Three-index conditions on a few orbitals: quintet CoO⁺, (12e, 9o)

The bond length is set to 1.62 Å. H is the Coulomb Hamiltonian of 12 electrons in the 9 natural orbitals of a ⁵A₁ CASSCF/def2-SVP solution, with 11 inner orbitals (7 a₁, 2 b₁, 2 b₂) kept full. This finite model is defined by its integrals in double precision, and its lower bounds say nothing about the continuum.

Orbitals (C2v labels; main atomic weights):
1 (a₁): Co 3dδ
2 (a₁): σ; O 2p 74%, Co 3d 24%
3 (b₁), 4 (b₂): π; Co 3d 51%, O 2p 49%
5 (b₁), 6 (b₂): π*; O 2p 50%, Co 3d 49%
7 (a₁): σ*; Co 3d 72%, O 2p 19%
8 (a₂): Co 3dδ
9 (a₁): σ on Co; Co 4s 58%, O 2p 6%, non-valence 32%

The determinant Φ with occupations |222211110⟩ and unpaired spins up lies at −1455.5447 hartree. E is H's lowest quintet eigenvalue, in millihartree (mEh) from there, and −E will be called the correlation energy. On which orbitals must T1 and T2′ be imposed to mend the DQG lower bound?

Energy bounds are rounded outwards (lower ones down, upper ones up). The gaps and percentages that follow come from the printed numbers.

⟨H⟩ is linear in the one- and two-electron density matrices (the moments), so its minimum under conditions that every state obeys is a lower bound, here certified in interval arithmetic. The minimizing moments are called the optimum. With annihilators a, occupations n = a†a and their total N, ⟨B†B⟩ ≥ 0 for any linear combination B of monomials aa (D), a†a† (Q) or a†a (G). For aaa (T1) or a†aa (T2), the three-electron terms cancel in ⟨B†B + BB†⟩ ≥ 0. T2′ is ⟨B†B + CC†⟩ ≥ 0, where C is of type a†aa and B adds single annihilators to it. The moments are averaged over the quintet (Ψ's below, too), and obey the sum rules ⟨S²⟩ = 6 and ⟨X(N − 12)⟩ = 0 for X = 1 or a†a.

Full CI (270 ⁵A₁ functions) gives a state Ψ with the leading weights |222211110⟩ 0.812, |221122110⟩ 0.086, |211221210⟩ 0.020, |212112210⟩ 0.020, |211122210⟩ 0.0070, |122121120⟩ 0.0069 and occupations 1.974, 1.915, 1.862, 1.862, 1.138, 1.138, 1.063, 1.015, 0.033. Another quintet lies only about 3.9 mEh higher, so an optimum may resemble a mixture of states more than Ψ. Ψ proves E ≤ −168.00 and is numerically exact, so a lower bound's gap to that is its own slack. DQG gives E ≥ −206.6 in 0.5 s, a gap of 38.6 mEh, or 23% of the correlation energy.

Restricted to k orbitals, T1 and T2′ are matrices with one row for each operator, or k(2k² − k + 1) spin-adapted rows. The DQG optimum, with (uncertified) occupations 1.620, 1.885, 1.816, 1.816, 1.156, 1.156, 1.141, 1.345, 0.064, violates them by over 10⁻⁵ on 6 of the 36 pairs, 27 of the 84 triples and 64 of the 126 quadruples of orbitals. An eigenvalue is the least value of a condition's mean square over B with coefficients of norm 1. Each line below adds the conditions on one of the most violated sets to DQG, or on all sets of a size at once, as separate matrices.
orbitals | rows | lowest eigenvalue | E ≥ | DQG gap closed
{1,9} | 14 | −0.0068 | −206.6 | 0%
{3,9} | 14 | −0.0032 | −206.6 | 0%
{2,7,9} | 48 | −0.013 | −204.0 | 6.7%
{1,2,9} | 48 | −0.012 | −206.5 | 0.3%
{2,8,9} | 48 | −0.0099 | −206.5 | 0.3%
{2,5,7,9} | 116 | −0.013 | −203.7 | 7.5%
{2,6,7,9} | 116 | −0.013 | −203.7 | 7.5%
{1,2,7,9} | 116 | −0.013 | −203.8 | 7.3%
{2,7,8,9} | 116 | −0.013 | −203.8 | 7.3%
all pairs | 504 | – | −206.4 | 0.5%
all triples | 4032 | – | −203.2 | 8.8%

Now grow the best of those quadruples, 2 [σ], 5 [π*], 7 [σ*] and 9 [σ on Co], by adding each time the orbital that exposes the lowest eigenvalue. The DQG optimum violates T1 on the set. For B = a₉↑a₇↓a₂↑ (braces are anticommutators), {B†, B} = n₂↑n₇↓n₉↑ + (1−n₂↑)(1−n₇↓)(1−n₉↑) = 1 − n₂↑ − n₇↓ − n₉↑ + n₂↑n₇↓ + n₂↑n₉↑ + n₇↓n₉↑ has the mean 0.002 in Ψ, but −0.008 in that optimum.
The DQG optimum violates T2′ on the set. Take B₁ = a†₂↓a₉↑a₇↑ and B₂ = a†₉↓a₉↑a₂↑.
rounded mean of | Ψ | DQG
{B₁†, B₁} = (1−n₂↓)n₇↑n₉↑ + n₂↓(1−n₇↑)(1−n₉↑) = n₂↓ − n₂↓n₇↑ − n₂↓n₉↑ + n₇↑n₉↑ | 0.464 | 0.432
{B₂†, B₂} = n₂↑n₉↑(1−n₉↓) + (1−n₂↑)(1−n₉↑)n₉↓ | 0.005 | 0.000
{B₁†, B₂} = −[n₉↑ + (1−n₉↑)]a†₇↑a†₉↓a₂↓a₂↑ = −a†₇↑a†₉↓a₂↓a₂↑ | 0.032 | 0.055
In the last column B₂ has a mean square of about zero, which by Cauchy–Schwarz leaves no room for such a cross term. For B = B₁ − 5B₂, ⟨B†B + BB†⟩ = 0.432 + 25×0.000 − 10×0.055 = −0.118, against 0.269 in Ψ. With 116 rows on {2,5,7,9} (0.6 s), E ≥ −203.7: 7.5% of the DQG gap is closed.

Adding orbital 1, 3, 4, 6 or 8 would expose an eigenvalue of −0.0078, −0.012, −0.0047, −0.0018 or −0.0095, so 3 [π] is next. The previous optimum violates T1 on the enlarged set. Take B₁ = a₉↓a₇↑a₅↑, B₂ = a₉↑a₇↓a₅↑, B₃ = a₉↓a₃↑a₂↑ and B₄ = a₉↑a₃↓a₂↑, with {B₁†, B₄} = {B₂†, B₃} = 0.
rounded mean of | Ψ | optimum
{B₁†, B₁} = n₅↑n₇↑n₉↓ + (1−n₅↑)(1−n₇↑)(1−n₉↓) = 1 − n₅↑ − n₇↑ − n₉↓ + n₅↑n₇↑ + n₅↑n₉↓ + n₇↑n₉↓ | 0.2817 | 0.2771
{B₂†, B₂} = n₅↑n₇↓n₉↑ + (1−n₅↑)(1−n₇↓)(1−n₉↑) | 0.1440 | 0.1458
{B₃†, B₃} = n₂↑n₃↑n₉↓ + (1−n₂↑)(1−n₃↑)(1−n₉↓) | 0.0157 | 0.0169
{B₄†, B₄} = n₂↑n₃↓n₉↑ + (1−n₂↑)(1−n₃↓)(1−n₉↑) | 0.0068 | 0.0067
{B₁†, B₂} = [n₅↑ + (1−n₅↑)]a†₇↑a†₉↓a₉↑a₇↓ = a†₇↑a†₉↓a₉↑a₇↓ | −0.0004 | −0.0001
{B₁†, B₃} = [n₉↓ + (1−n₉↓)]a†₅↑a†₇↑a₃↑a₂↑ = a†₅↑a†₇↑a₃↑a₂↑ | −0.0423 | −0.0607
{B₂†, B₄} = [n₉↑ + (1−n₉↑)]a†₅↑a†₇↓a₃↓a₂↑ = a†₅↑a†₇↓a₃↓a₂↑ | −0.0206 | −0.0297
{B₃†, B₄} = [n₂↑ + (1−n₂↑)]a†₃↑a†₉↓a₉↑a₃↓ = a†₃↑a†₉↓a₉↑a₃↓ | 0.0011 | 0.0057
For B = B₁ − B₂ + 4B₃ − 5B₄, the last column gives ⟨B†B + BB†⟩ = 0.2771 + 0.1458 + 16×0.0169 + 25×0.0067 + 2×0.0001 − 8×0.0607 − 10×0.0297 − 40×0.0057 = −0.1496, against 0.2593 in Ψ.
The previous optimum violates T2′ on the enlarged set. Take B₁ = a†₃↓a₉↑a₇↓, B₂ = a†₃↑a₉↑a₇↑, B₃ = a†₅↓a₉↑a₂↓ and B₄ = a†₅↑a₉↑a₂↑.
rounded mean of | Ψ | optimum
{B₁†, B₁} = (1−n₃↓)n₇↓n₉↑ + n₃↓(1−n₇↓)(1−n₉↑) = n₃↓ − n₃↓n₇↓ − n₃↓n₉↑ + n₇↓n₉↑ | 0.431 | 0.413
{B₂†, B₂} = (1−n₃↑)n₇↑n₉↑ + n₃↑(1−n₇↑)(1−n₉↑) | 0.429 | 0.407
{B₃†, B₃} = n₂↓(1−n₅↓)n₉↑ + (1−n₂↓)n₅↓(1−n₉↑) | 0.025 | 0.023
{B₄†, B₄} = n₂↑(1−n₅↑)n₉↑ + (1−n₂↑)n₅↑(1−n₉↑) | 0.020 | 0.019
{B₁†, B₂} = −[n₉↑ + (1−n₉↑)]a†₃↑a†₇↓a₇↑a₃↓ = −a†₃↑a†₇↓a₇↑a₃↓ | −0.017 | −0.013
{B₁†, B₃} = [n₉↑ + (1−n₉↑)]a†₅↓a†₇↓a₃↓a₂↓ = a†₅↓a†₇↓a₃↓a₂↓ | −0.042 | −0.061
{B₁†, B₄} = [n₉↑ + (1−n₉↑)]a†₅↑a†₇↓a₃↓a₂↑ = a†₅↑a†₇↓a₃↓a₂↑ | −0.021 | −0.030
{B₂†, B₃} = [n₉↑ + (1−n₉↑)]a†₅↓a†₇↑a₃↑a₂↓ = a†₅↓a†₇↑a₃↑a₂↓ | −0.021 | −0.030
{B₂†, B₄} = [n₉↑ + (1−n₉↑)]a†₅↑a†₇↑a₃↑a₂↑ = a†₅↑a†₇↑a₃↑a₂↑ | −0.042 | −0.061
{B₃†, B₄} = −[n₉↑ + (1−n₉↑)]a†₂↓a†₅↑a₅↓a₂↑ = −a†₂↓a†₅↑a₅↓a₂↑ | −0.004 | −0.008
For B = B₁ + B₂ + 4B₃ + 4B₄, the last column gives ⟨B†B + BB†⟩ = 0.413 + 0.407 + 16×0.023 + 16×0.019 − 2×0.013 − 8×0.061 − 8×0.030 − 8×0.030 − 8×0.061 − 32×0.008 = −0.246, against 0.410 in Ψ. With 230 rows on {2,3,5,7,9} (0.8 s), E ≥ −202.6: 10% of the DQG gap is closed.

Adding orbital 1, 4, 6 or 8 would expose an eigenvalue of −0.016, −0.0042, −0.0035 or −0.0060, so 1 [Co 3dδ] is next. The previous optimum violates T1 on the enlarged set. Take B₁ = a₉↑a₂↓a₁↑ and B₂ = a₉↑a₂↑a₁↓.
rounded mean of | Ψ | optimum
{B₁†, B₁} = n₁↑n₂↓n₉↑ + (1−n₁↑)(1−n₂↓)(1−n₉↑) = 1 − n₁↑ − n₂↓ − n₉↑ + n₁↑n₂↓ + n₁↑n₉↑ + n₂↓n₉↑ | 0.0071 | 0.0143
{B₂†, B₂} = n₁↓n₂↑n₉↑ + (1−n₁↓)(1−n₂↑)(1−n₉↑) | 0.0021 | 0.0016
{B₁†, B₂} = [n₉↑ + (1−n₉↑)]a†₁↑a†₂↓a₂↑a₁↓ = a†₁↑a†₂↓a₂↑a₁↓ | 0.0000 | 0.0115
In the last column the cross term's size exceeds the Cauchy–Schwarz limit √(0.0143×0.0016) = 0.0048. For B = B₁ − B₂, ⟨B†B + BB†⟩ = 0.0143 + 0.0016 − 2×0.0115 = −0.0071, against 0.0092 in Ψ. With 402 rows on {1,2,3,5,7,9} (1.5 s), E ≥ −201.4: 13% of the DQG gap is closed.

Adding orbital 4, 6 or 8 would expose an eigenvalue of −0.011, −0.0098 or −0.014, so 8 [Co 3dδ] is next. The previous optimum violates T1 on the enlarged set. Take B₁ = a₉↑a₈↑a₂↓ and B₂ = a₉↑a₈↓a₂↑.
rounded mean of | Ψ | optimum
{B₁†, B₁} = n₂↓n₈↑n₉↑ + (1−n₂↓)(1−n₈↑)(1−n₉↑) = 1 − n₂↓ − n₈↑ − n₉↑ + n₂↓n₈↑ + n₂↓n₉↑ + n₈↑n₉↑ | 0.016 | 0.014
{B₂†, B₂} = n₂↑n₈↓n₉↑ + (1−n₂↑)(1−n₈↓)(1−n₉↑) | 0.010 | 0.000
{B₁†, B₂} = [n₉↑ + (1−n₉↑)]a†₂↓a†₈↑a₈↓a₂↑ = a†₂↓a†₈↑a₈↓a₂↑ | 0.008 | 0.013
In the last column B₂ has a mean square of about zero, which by Cauchy–Schwarz leaves no room for such a cross term. For B = B₁ − B₂, ⟨B†B + BB†⟩ = 0.014 + 0.000 − 2×0.013 = −0.012, against 0.010 in Ψ.
The previous optimum violates T2′ on the enlarged set. Take B₁ = a†₈↓a₇↓a₂↑, B₂ = a†₈↑a₇↑a₂↑, B₃ = a†₈↓a₉↑a₂↓ and B₄ = a†₈↑a₉↑a₂↑, with {B₂†, B₃} = 0.
rounded mean of | Ψ | optimum
{B₁†, B₁} = n₂↑n₇↓(1−n₈↓) + (1−n₂↑)(1−n₇↓)n₈↓ = n₈↓ + n₂↑n₇↓ − n₂↑n₈↓ − n₇↓n₈↓ | 0.1753 | 0.1137
{B₂†, B₂} = n₂↑n₇↑(1−n₈↑) + (1−n₂↑)(1−n₇↑)n₈↑ | 0.1672 | 0.0998
{B₃†, B₃} = n₂↓(1−n₈↓)n₉↑ + (1−n₂↓)n₈↓(1−n₉↑) | 0.0168 | 0.0331
{B₄†, B₄} = n₂↑(1−n₈↑)n₉↑ + (1−n₂↑)n₈↑(1−n₉↑) | 0.0106 | 0.0194
{B₁†, B₂} = −[n₂↑ + (1−n₂↑)]a†₇↓a†₈↑a₈↓a₇↑ = −a†₇↓a†₈↑a₈↓a₇↑ | −0.1531 | −0.1013
{B₁†, B₃} = [(1−n₈↓) + n₈↓]a†₂↑a†₇↓a₉↑a₂↓ = a†₂↑a†₇↓a₉↑a₂↓ | −0.0063 | −0.0119
{B₁†, B₄} = [n₂↑ + (1−n₂↑)]a†₇↓a†₈↑a₉↑a₈↓ = a†₇↓a†₈↑a₉↑a₈↓ | 0.0067 | 0.0024
{B₂†, B₄} = [n₂↑(1−n₈↑) − (1−n₂↑)n₈↑]a†₇↑a₉↑ = (n₂↑ − n₈↑)a†₇↑a₉↑ | −0.0063 | −0.0131
{B₃†, B₄} = −[n₉↑ + (1−n₉↑)]a†₂↓a†₈↑a₈↓a₂↑ = −a†₂↓a†₈↑a₈↓a₂↑ | −0.0080 | −0.0130
For B = B₁ + B₂ + B₃ + B₄, the last column gives ⟨B†B + BB†⟩ = 0.1137 + 0.0998 + 0.0331 + 0.0194 − 2×0.1013 − 2×0.0119 + 2×0.0024 − 2×0.0131 − 2×0.0130 = −0.0078, against 0.0359 in Ψ. With 644 rows on {1,2,3,5,7,8,9} (2.1 s), E ≥ −199.1: 19% of the DQG gap is closed.

Adding orbital 4 or 6 would expose an eigenvalue of −0.022 or −0.026, so 6 [π*] is next. With 968 rows on {1,2,3,5,6,7,8,9} (3.8 s), E ≥ −195.7: 28% of the DQG gap is closed.

Orbital 4 [π] comes last. With 1,386 rows on {1,2,3,4,5,6,7,8,9} (7.4 s), E ≥ −177.02: 77% of the DQG gap is closed, and 9.02 mEh (5.4% of the correlation energy) is left.